Closing an energy window from both sides: 8 electrons in 7 orbitals of the molecule OC1=NCO1

The molecule C₂H₃NO₂ (SMILES OC1=NCO1, with its heavy atoms numbered from the left). Bond lengths in Å: C2–N 1.29; C4–O5 1.45; C2–O5 1.35. We keep 8 electrons in 7 localized RHF/6-31G orbitals, and freeze the other 30. Filled in the mean field: 1 = σ(C2–O5), 2 = σ(C4–O5), 3 = p(O5), 4 = π(C2–N). Empty: 5 = π*(C2–N), 6 = σ*(C4–O5), 7 = σ*(C2–O5).

H = Σ h_pq E_pq + ½ Σ (pq|rs)(E_pq E_rs − δ_qr E_ps), where E_pq = a_p†a_q + b_p†b_q, and a and b annihilate up and down electrons. Our bounds are for this finite model, defined by these rounded integrals, with h_pq = h_qp, (pq|rs) = (qp|rs) = (rs|pq) and all others zero. Repulsion integrals under 12 were replaced by their mean field. All energies are in millihartree.
h11 = −4912, h22 = −4599, h33 = −4273, h44 = −2873, h55 = −2752, h66 = −3210, h77 = −3505, h12 = −418, h16 = 52, h17 = 479, h26 = 658, h27 = 77, h34 = −133, h35 = 303, h45 = −268, h67 = 8
(11|11) = 827, (11|22) = 563, (11|33) = 632, (11|44) = 353, (11|55) = 440, (11|66) = 469, (11|77) = 714, (22|22) = 785, (22|33) = 620, (22|44) = 295, (22|55) = 329, (22|66) = 652, (22|77) = 507, (33|33) = 733, (33|44) = 284, (33|55) = 348, (33|66) = 508, (33|77) = 562, (44|44) = 522, (44|55) = 475, (44|66) = 292, (44|77) = 373, (55|55) = 508, (55|66) = 307, (55|77) = 464, (66|66) = 633, (66|77) = 430, (77|77) = 680
(12|12) = 34, (13|13) = 57, (15|15) = 18, (16|16) = 20, (17|17) = 183, (23|23) = 49, (26|26) = 174, (27|27) = 22, (35|35) = 45, (36|36) = 20, (37|37) = 25, (45|45) = 138, (47|47) = 12, (57|57) = 28, (67|67) = 14
(11|12) = 42, (11|17) = −76, (11|26) = −138, (11|27) = −30, (11|34) = 23, (11|35) = −48, (11|45) = 92, (22|12) = 47, (22|16) = −26, (22|17) = −130, (22|26) = −98, (22|27) = −17, (22|35) = −85, (22|45) = 24, (33|12) = 28, (33|17) = −154, (33|26) = −166, (33|35) = −112, (33|45) = 48, (33|67) = −13, (44|12) = 17, (44|17) = 59, (44|35) = 46, (44|45) = −61, (55|12) = 14, (55|17) = 70, (55|26) = −23, (55|27) = −15, (55|35) = 37, (55|45) = 24, (66|12) = 26, (66|16) = −21, (66|17) = −97, (66|35) = −60, (77|12) = 27, (77|17) = −23, (77|26) = −119, (77|27) = −22, (77|34) = 22, (77|35) = −29, (77|45) = 99
(12|16) = −22, (12|27) = −23, (12|67) = 16, (13|23) = 24, (13|37) = −26, (13|57) = 24, (14|57) = 14, (15|47) = 12, (15|57) = 18, (16|27) = 16, (16|67) = −14, (17|26) = 74, (17|34) = 15, (17|35) = 68, (17|45) = 32, (23|25) = −13, (23|36) = −26, (26|35) = 45, (26|45) = −25, (27|67) = −15, (34|45) = 30, (47|57) = 17

We want a narrow window on the energy E of the lowest singlet. Is the lower bound or the trial state more at fault? The variational 2-RDM (two-electron reduced density matrix) lower bound, or bootstrap, is a semidefinite program. Its unknowns are the one- and two-body moments (expectation values), and it minimizes ⟨H⟩ under conditions that the true state meets. The moments that it finds, the minimizer, need not be those of any state. They can be taken real, and averaged over spin rotations and the changes of orbitals' signs that leave H unchanged. We start with the sum rules ⟨N⟩ = 8, ⟨E_pq N⟩ = 8⟨E_pq⟩ and ⟨S²⟩ = 0, and with ⟨O†O⟩ ≥ 0 for every O that removes two electrons (the P condition), adds two (Q) or moves one (G). At each step we try further conditions, going on to larger ones, up to a limit, if none gains much. We shortlist them by their results, and from that list keep the cheapest that gains at least three quarters as much as the best. We then try some larger trial states, and take the smallest that would gain more than that condition did. As if full CI were out of reach, we allow at most 416 coefficients.

For orbital 1, say, α1 = a1†a1, β1 = b1†b1, α1′ = 1 − α1, n1 = E11, m1 = 2 − n1, S1 is its spin, and z1, s1 and d1 project on zero, single and double occupation. A configuration lists the number of electrons in each orbital. The upper bound comes from a cheap configuration-interaction (CI) trial state, here CI in the configurations 2222000, 2220200, 2022020, 0222002, 1212101, 1122011, 2112110, 1221101 and 2121110, at −19808.225. Its main configurations, with their weights rounded down, are 2222000 95.8%, 2220200 2.1%, 2022020 0.67%, 0222002 0.49%, 1212101 0.33%, 1122011 0.20%. We start from the minimizer's likeliest configuration, and add others, now and later, in order of their gains in perturbation theory. Numbers are computed in floating point unless they are called proved. Proved bounds are rounded outwards. Unproved energies and gains can be off by 1 in their last digit, as we round them so that they add up. Working uses the printed numbers, an expectation value given without working uses the unrounded moments, and a 0 may be a small number rounded.

Step 1. P, Q and G give −19822.307, which leaves a gap of 14.082. We show a few of the moments, rounded, in units of 10⁻⁴. We mostly pick ones that differ a lot from the trial state's, or that a test below depends on.
moment | meaning | trial state | minimizer
z4 | π(C2–N) empty | 213 | 279
m1n7 | holes in σ(C2–O5) times electrons in σ*(C2–O5) | 260 | 368
m2n7 | holes in σ(C4–O5) times electrons in σ*(C2–O5) | 20 | 129
m4n6 | holes in π(C2–N) times electrons in σ*(C4–O5) | 8 | 329
n5n6 | electrons in π*(C2–N) times electrons in σ*(C4–O5) | 24 | 316
S4·S7 | spin correlation of π(C2–N) and σ*(C2–O5) | 2 | 19
E54² | a pair from π(C2–N) to π*(C2–N) | −2859 | −3260
Against the trial state, the minimizer changes the terms of H that move no electrons by +26.35. Among the others, it saves most on moving a pair from π(C2–N) to π*(C2–N) (−5.53), then a pair from σ(C4–O5) to σ*(C4–O5) (−4.81), then a pair from σ(C2–O5) to σ*(C2–O5) (−4.03).
With K = n5 + n6 + n7 electrons excited, ⟨K(K − 1)⟩/⟨K⟩ would be 1 for double excitations alone. It is 1.00 in the trial state and 1.87 in the minimizer, whose excitations come in larger bunches.

Erdahl's T1 condition is ⟨O†O + OO†⟩ ≥ 0 for any sum O of products of three annihilators. The three-body terms cancel. T2 is like T1, but for products of a creator followed by two annihilators. The negative eigenvalues of the whole T1 matrix, over spin orbitals, add up to −1412 in those units, with most weight on products of the orbitals 457 (15%), 456 (8%), 157 (7%) and 127 (6%). Those of T2 add up to −7350, led by 5†46 (3%), 1†45 (3%), 4†35 (3%) and 4†45 (3%).

To find the numbered tests, we scan thousands of simple inequalities at the minimizer, and pick a few that it breaks, favouring short ones with a large estimated gain.

(1) The spin of σ*(C2–O5) can couple to π(C2–N) only while that holds one electron, and S4·S7 is −¾ in a singlet and ¼ in a triplet. So S4·S7 ≤ ¼ s4.
⟨¼ s4 − S4·S7⟩ = ¼(54) − 19 = −5.5, which is impossible. The trial state gives 2.4.

(2) An odd number of electrons in σ(C2–O5), σ(C4–O5) and σ*(C2–O5) leaves a net spin. With Y = m1 + m2 − n7 − 1 and T = S1 + S2 + S7, Y + 2Tz is odd, so its square is at least 1, and averaging over rotations gives 3Y² + 4T² ≥ 3.
⟨Y²⟩ = ⟨1 − m1 − m2 + 3 n7 + 2 z1 + 2 z2 + 2 d7 + 2 m1m2 − 2 m1n7 − 2 m2n7⟩ = 10000 − 223 − 254 + 3(237) + 2(71) + 2(97) + 2(81) + 2(54) − 2(368) − 2(129) = 9846
⟨T²⟩ = ⟨¾ s1 + ¾ s2 + ¾ s7 + 2 S1·S2 + 2 S1·S7 + 2 S2·S7⟩ = ¾(81) + ¾(60) + ¾(74) + 2(−15) + 2(−49) + 2(4) ≈ 41
⟨3Y² + 4T² − 3⟩ = 3(9846) + 4(41) − 30000 = −298, which is impossible. The trial state gives 31.

Braces limit O to some orbitals. Three sets in braces give the orbitals for each of O's three factors. We can ask that a few orbitals have a positive reduced density matrix, with only the electron numbers and spins that the other orbitals can complete. Its higher moments are new unknowns, shared with any other condition on those orbitals.
A condition's cost is its number of Lagrange multipliers: one for an equation or inequality, and r(r + 1)/2 for each spin block with r rows, which makes 3724 for P, Q and G. Its least eigenvalue is that of its matrix at the current minimizer, in the moments' units, with a row for each distinct product of operators. Its gain is the rise in the bound when we add it and solve again. A density matrix has a row for each allowed state. Higher moments are chosen to make the least eigenvalue as large as possible, even where kept conditions share them.
To search for good orbitals for a type of condition, we estimate the gains of many choices, solve with up to three of the most promising, and list the best. Other candidates may just take the orbitals of a numbered test. In all we solve with 15 conditions, and list 8.
condition | cost | least eigenvalue | gain
(2) alone | 1 | – | 0.112
density matrix of {4,7} | 15 | −2.8 | 0.007
(2) for every choice of orbitals | 35 | – | 0.190
(1) for every choice of orbitals | 42 | – | 0.007
density matrix of {3,4,5} | 105 | −2.2 | 0.502
T2 on {3,4,5} | 423 | −27 | 0.349
T2 on {1,3,4,7}†{3,4}{4,5} | 484 | −34 | 0.978
T1 on {3,7}{1,4,5}{2,4,5} | 484 | −40 | 0.748
We keep T2 on {1,3,4,7}†{3,4}{4,5}, and the gap falls to 13.104.

We can also lower the upper bound. The trial state has 14 coefficients, one for each spin-adapted configuration, and we try some with more.
trial state | coefficients | fall in energy
the same CI with 2202200 and 2221100 added | 16 | 1.346
CI with no singly occupied orbital (DOCI) | 35 | −14.735
CI with a fixed number of electrons in each group of orbitals (2 in {1,7}, 2 in {2,6}, 2 in {3}, 2 in {4,5}) | 37 | −7.148
multireference CISD (up to two electrons moved from 2222000, 2220200 or 2022020) | 202 | 7.246
We move to the same CI with 2202200 and 2221100 added, at −19809.571, and the gap falls to 11.758.

Step 2.
moment | meaning | trial state | minimizer
m1n7 | holes in σ(C2–O5) times electrons in σ*(C2–O5) | 258 | 348
m2m4 | holes in σ(C4–O5) times holes in π(C2–N) | 8 | 251
m2n7 | holes in σ(C4–O5) times electrons in σ*(C2–O5) | 20 | 167
m4n6 | holes in π(C2–N) times electrons in σ*(C4–O5) | 8 | 305
E62² | a pair from σ(C4–O5) to σ*(C4–O5) | −1608 | −1906
⟨K(K − 1)⟩/⟨K⟩ is 1.75, against 0.99 in the trial state.

The negative eigenvalues of T1 add up to −1251, led by 456 (9%), 127 (8%), 157 (7%) and 246 (6%). Those of T2 add up to −6276, led by 5†46 (3%), 2†45 (3%), 5†26 (3%) and 6†17 (2%).

(3) An odd number of electrons in σ(C2–O5), σ(C4–O5) and σ*(C2–O5) leaves a net spin. With Y = m1 + m2 − n7 − 1 and T = S1 − S2 + S7, Y + 2Tz is odd, so 3Y² + 4T² ≥ 3.
⟨Y²⟩ = ⟨1 − m1 − m2 + 3 n7 + 2 z1 + 2 z2 + 2 d7 + 2 m1m2 − 2 m1n7 − 2 m2n7⟩ = 10000 − 213 − 255 + 3(230) + 2(71) + 2(98) + 2(75) + 2(73) − 2(348) − 2(167) = 9826
⟨T²⟩ = ⟨¾ s1 + ¾ s2 + ¾ s7 − 2 S1·S2 + 2 S1·S7 − 2 S2·S7⟩ = ¾(71) + ¾(60) + ¾(79) − 2(−9) + 2(−48) − 2(12) = 55.5
⟨3Y² + 4T² − 3⟩ = 3(9826) + 4(55.5) − 30000 = −300, which is impossible. The trial state gives 80. Mixing in 300/380 ≈ 79% of the trial state would repair it, so alone it can close at most that much of the gap.

We solve with 10 conditions, and list 6.
condition | cost | least eigenvalue | gain
(3) alone | 1 | – | 0.060
density matrix of {4,5,6} | 105 | −4.0 | 0.292
density matrix of {1,2,7} | 105 | −1.0 | 0.124
T1 on {1,6}{2,7}{2,4,6,7} | 289 | −22 | 0.416
density matrices of {1,6,7}, {2,4,5}, {3,4,5} and {4,5,6} | 420 | −4.0 | 0.629
T1 on {3,7}{1,4,5}{2,4,5} | 484 | −17 | 0.272
We keep the density matrices of {1,6,7}, {2,4,5}, {3,4,5} and {4,5,6}, and the gap falls to 11.129.

trial state | coefficients | fall in energy
CISD (up to two electrons moved from 2222000) | 91 | 3.455
multireference CISD (up to two electrons moved from 2222000 or 2220200) | 148 | 5.106
multireference CISD (up to two electrons moved from 2222000, 2220200 or 2022020) | 202 | 5.900
CI with at most two singly occupied orbitals | 245 | −12.861
We move to CISD (up to two electrons moved from 2222000), at −19813.026, and the gap falls to 7.674.

Step 3.
moment | meaning | trial state | minimizer
m4 | holes in π(C2–N) | 487 | 607
n5 | electrons in π*(C2–N) | 577 | 715
m1n6 | holes in σ(C2–O5) times electrons in σ*(C4–O5) | 30 | 113
m2n6 | holes in σ(C4–O5) times electrons in σ*(C4–O5) | 345 | 441
E54² | a pair from π(C2–N) to π*(C2–N) | −2933 | −3224
Against the trial state, the minimizer changes the terms of H that move no electrons by +16.65. Among the others, it saves most on moving a pair from π(C2–N) to π*(C2–N) (−4.02), then a pair from σ(C4–O5) to σ*(C4–O5) (−3.62), then a pair from σ(C2–O5) to σ*(C2–O5) (−3.34).
⟨K(K − 1)⟩/⟨K⟩ is 1.45, against 0.98 in the trial state.

The negative eigenvalues of T1 add up to −1033, led by 157 (10%), 246 (7%), 236 (6%) and 457 (5%). Those of T2 add up to −4635, led by 5†26 (4%), 4†17 (3%), 7†26 (2%) and 1†45 (2%).

(4) This tests the amplitude for moving two electrons from σ(C2–O5) and σ*(C4–O5) to σ(C4–O5) and σ*(C2–O5) with the T1 operators u = b1a2a6, v = a1b2a6 and w = a2b2a7, writing (u,v) for ⟨u†v + vu†⟩.
(u,u) = ⟨β1α2α6 + β1′α2′α6′⟩ = ⟨½ n6 + ¼ m1m2 − ¼ m1n6 − ¼ m2n6 − ⅓ S1·S2 − ⅓ S1·S6 + ⅓ S2·S6⟩ = ½(264) + ¼(84) − ¼(113) − ¼(441) − ⅓(−8) − ⅓(7) + ⅓(−40) = 1.5
(v,v) = ⟨α1β2α6 + α1′β2′α6′⟩ = ⟨½ n6 + ¼ m1m2 − ¼ m1n6 − ¼ m2n6 − ⅓ S1·S2 + ⅓ S1·S6 − ⅓ S2·S6⟩ = ½(264) + ¼(84) − ¼(113) − ¼(441) − ⅓(−8) + ⅓(7) − ⅓(−40) ≈ 33
(w,w) = ⟨α2β2α7 + α2′β2′α7′⟩ = ⟨½ n7 + z2 − ½ m2n7⟩ = ½(229) + 95 − ½(110) = 154.5
(u,v) = ⟨−a1†b2†b1a2⟩ = ⟨⅔ S1·S2⟩ = ⅔(−8) ≈ −5.3
(u,w) = ⟨−a7†b2†b1a6⟩ = ⟨−⅓ E21E76 − ⅙ E71E26⟩ = −⅓(−195) − ⅙(201) = 31.5
(v,w) = ⟨a2†a7†a6a1⟩ = ⟨⅙ E21E76 − ⅙ E71E26⟩ = ⅙(−195) − ⅙(201) = −66
For O = 3u − v − w, (O,O) = 9(1.5) + 33 + 154.5 − 6(−5.3) − 6(31.5) + 2(−66) ≈ −88, which is impossible. The trial state gives 72. So alone it can close at most 88/160 ≈ 55% of the gap.

(5) An odd number of electrons in σ(C4–O5), p(O5) and σ*(C4–O5) leaves a net spin. With Y = m2 + m3 − n6 − 1 and T = S2 + S3 + S6, Y + 2Tz is odd, so 3Y² + 4T² ≥ 3.
⟨Y²⟩ = ⟨1 − m2 − m3 + 3 n6 + 2 z2 + 2 z3 + 2 d6 + 2 m2m3 − 2 m2n6 − 2 m3n6⟩ = 10000 − 252 − 136 + 3(264) + 2(95) + 2(26) + 2(101) + 2(35) − 2(441) − 2(77) = 9882
⟨T²⟩ = ⟨¾ s2 + ¾ s3 + ¾ s6 + 2 S2·S3 + 2 S2·S6 + 2 S3·S6⟩ = ¾(62) + ¾(84) + ¾(61) + 2(−3) + 2(−40) + 2(−1) ≈ 67
⟨3Y² + 4T² − 3⟩ = 3(9882) + 4(67) − 30000 = −86, which is impossible. The trial state gives 89. So alone it can close at most 86/175 ≈ 49% of the gap.

Three-positivity is ⟨O†O⟩ ≥ 0 for every O with terms of degree one and three, with the three-body moments as new unknowns.
We solve with 14 conditions, and list 8.
condition | cost | least eigenvalue | gain
(5) alone | 1 | – | 0.028
(4) alone | 1 | – | 0.105
T1 on {2}{1,2}{6,7} | 24 | −10 | 0.119
T1 on {1,6}{2,7}{2,4,6,7} | 289 | −13 | 0.288
density matrices of {1,3,7}, {1,4,7} and {2,6,7} | 315 | −0.62 | 0.317
T2 on {3,5}†{1,6}{1,2,6,7} | 355 | −25 | 0.339
three-positivity on {1,4,7} | 1094 | −3.8 | 0.116
T1 on {1,5,7}{1,5,6,7}{2,4,5,6,7} | 1411 | −19 | 0.793
We keep T1 on {1,5,7}{1,5,6,7}{2,4,5,6,7}, and the gap falls to 6.881.

trial state | coefficients | fall in energy
the same CI with 2020220, 0220202 and 0022022 added | 94 | 1.348
the same CI with 2020220, 0220202, 0022022, 1012121, 1202201, 0112112, 1120211 and 1112111 added | 106 | 2.250
multireference CISD (up to two electrons moved from 2222000, 2220200 or 2022020) | 202 | 2.445
CISDT (up to three electrons moved from 2222000) | 255 | 1.260
We move to the same CI with 2020220, 0220202 and 0022022 added, at −19814.374, and the gap falls to 5.533.

Step 4.
moment | meaning | trial state | minimizer
m2n6 | holes in σ(C4–O5) times electrons in σ*(C4–O5) | 369 | 428
m3n6 | holes in p(O5) times electrons in σ*(C4–O5) | 23 | 87
m4n6 | holes in π(C2–N) times electrons in σ*(C4–O5) | 18 | 119
n5n6 | electrons in π*(C2–N) times electrons in σ*(C4–O5) | 36 | 145
E71E53 | electrons from σ(C2–O5) to σ*(C2–O5) and from p(O5) to π*(C2–N) | −1194 | −1338
⟨K(K − 1)⟩/⟨K⟩ is 1.38, against 1.01 in the trial state.

The negative eigenvalues of T1 add up to −482, led by 236 (10%), 457 (9%), 256 (6%) and 456 (5%). Those of T2 add up to −2950, led by 3†45 (2%), 4†35 (2%), 5†26 (2%) and 2†45 (2%).

(6) This tests the amplitude for moving an electron from σ(C2–O5) to σ(C4–O5) with the T1 operators u = a2a3a6, v = a1a3a6 and w = a3a6a7.
(u,u) = ⟨α2α3α6 + α2′α3′α6′⟩ = ⟨½ n6 + ¼ m2m3 − ¼ m2n6 − ¼ m3n6 + ⅓ S2·S3 + ⅓ S2·S6 + ⅓ S3·S6⟩ = −1, which is already impossible
(v,v) = ⟨α1α3α6 + α1′α3′α6′⟩ = ⟨½ n6 + ¼ m1m3 − ¼ m1n6 − ¼ m3n6 + ⅓ S1·S3 + ⅓ S1·S6 + ⅓ S3·S6⟩ = 110
(w,w) = ⟨α3α6α7 + α3′α6′α7′⟩ = ⟨½ m3 − ¼ m3n6 − ¼ m3n7 + ¼ n6n7 + ⅓ S3·S6 + ⅓ S3·S7 + ⅓ S6·S7⟩ = 47
(u,v) = ⟨−a2†a1α3′ + a2†a1α6⟩ = ⟨−⅙ E21m3 + ⅙ E21n6 − ⅙ E23E31 − ⅙ E61E26⟩ = 19
(u,w) = ⟨−a7†a2α3′ + a7†a2α6⟩ = ⟨−⅙ E72m3 + ⅙ E72n6 − ⅙ E73E32 − ⅙ E62E76⟩ = −6
(v,w) = ⟨−a7†a1α3′ + a7†a1α6⟩ = ⟨−⅙ E71m3 + ⅙ E71n6 − ⅙ E73E31 − ⅙ E61E76⟩ = 7
For O = 6u − v + w, (O,O) = 36(−1) + 110 + 47 − 12(19) + 12(−6) − 2(7) = −193, which is impossible. The trial state gives 92. So alone it can close at most 193/285 ≈ 68% of the gap.

We solve with 14 conditions, and list 7.
condition | cost | least eigenvalue | gain
(6) alone | 1 | – | 0.047
T1 on {3}{6}{1,2,7} | 27 | −5.4 | 0.049
T2 on {3,5}†{1,6}{1,2,6,7} | 355 | −13 | 0.067
T2 on {3,5,6} | 423 | −4.6 | 0.011
T1 on {2,6}{1,3,6,7}{2,3,6,7} | 510 | −8.4 | 0.195
density matrix of {1,2,6,7} | 902 | −0.30 | 0.956
T2 on {3,4,5}†{1,2,6,7}{1,2,6,7} | 1347 | −19 | 0.146
We keep the density matrix of {1,2,6,7}, and the gap falls to 4.577.

trial state | coefficients | fall in energy
the same CI with 1012121, 1202201 and 0112112 added | 99 | 0.636
the same CI with 1012121, 1202201, 0112112, 1112111, 1211201, 1120211, 0212102 and 2120210 added | 110 | 1.349
multireference CISD (up to two electrons moved from 2222000 or 2220200) | 148 | 0.303
multireference CISD (up to two electrons moved from 2222000, 2220200 or 2022020) | 202 | 1.097
We move to the same CI with 1012121, 1202201, 0112112, 1112111, 1211201, 1120211, 0212102 and 2120210 added, at −19815.723, and the gap falls to 3.228.

We stop here, at our limit of four steps.

T2′ extends T2 by letting each of its two squares add its own single annihilators, on any of the same orbitals, to O.
These four additions cost 3217. Leaving out each addition in turn would lose 0.078, 0.465, 0.322 and 0.956. For comparison, with the last trial state, P, Q and G would leave 2.670 with all of T1 at a cost of 6958, or 0.906 with all of T2′ at a cost of 74781.

For the conditions that we kept, the Lagrange multipliers write H as a constant plus terms with nonnegative expectation values (a sum-of-squares certificate, too long to print). Rounding them and the trial state, checking in exact arithmetic and rounding the result outwards proves −19818.951 ≤ E ≤ −19815.722.
Evaluating the certificate in the trial state shows where the remaining gap is, rounded so as to add up: 0.174 in P, 0.527 in Q, 1.621 in G, 0.107 in T2 on {1,3,4,7}†{3,4}{4,5}, 0.307 in the density matrices of {1,6,7}, {2,4,5}, {3,4,5} and {4,5,6}, 0.342 in T1 on {1,5,7}{1,5,6,7}{2,4,5,6,7} and 0.150 in the density matrix of {1,2,6,7}. Full CI, which is affordable here, gives −19816.442, so 0.719 of the gap is the trial state's own error.